A Landau-level droplet of ten bosons at L = 7 with V₀ and V₂ repulsion: bounds from pair numbers

Ten bosons in the plane are restricted to one Landau level, with orbitals of angular momentum 0, 1, 2, … and total angular momentum L = 7, which leaves 15 states. A pair of relative angular momentum m (even) has the energy V_m = 1 at m = 0, 0.25 at m = 2 and 0 beyond. Bound the least interaction energy E.

After allowing for any numerical error, bounds are rounded outwards (lower ones down, upper ones up).

The energy is Σ V_m n_m, where n_m ≥ 0 is the mean number of pairs with that m, so conditions on the n_m bound it from below. The m of the 45 pairs sum to 10/2 times the part of L that isn't in the centre of mass, so Σ m n_m ≤ 10·7/2 = 35, a mean m ≤ 7/9. The optimum, on the convex hull of V_m, is n₀ = 27.5 and n₂ = 17.5, with V₀ = 1 and V₂ = 0.25, so E ≥ 27.5·1 + 17.5·0.25 → 31.87.

The guiding-centre structure factor at wave number √x is a mean square. Averaged over directions, that says S(x) = 5 exp(x/2) + Σ n_m L_m(x) ≥ 0, with Laguerre's L_m. That optimum satisfies this at all 19 points tried, so nothing is gained.

From above, the best single configuration, in the orbitals 0⁸ 3¹ 4¹ (exponents are occupations), has n₀, n₂, …, n₆ ≈ 31.55, 12.23, 1.14, 0.08 and, from all its unrounded n_m, E ≤ 34.61. Diagonalization gives 27.50, 17.50, 0, 0 and E ≤ 31.88. So the pair bound is already sharp, to within 10⁻⁶ before rounding.

For L = 4 to 9, the best of these methods, rerun at each L, put E in [37.50, 37.51], [35.62, 35.63], [33.75, 33.76], [31.87, 31.88], [30.00, 30.01], [28.12, 28.13]. So it falls strictly on reaching L = 5, 6, 7, 8 and 9, where the lowest state can't be a centre-of-mass excitation.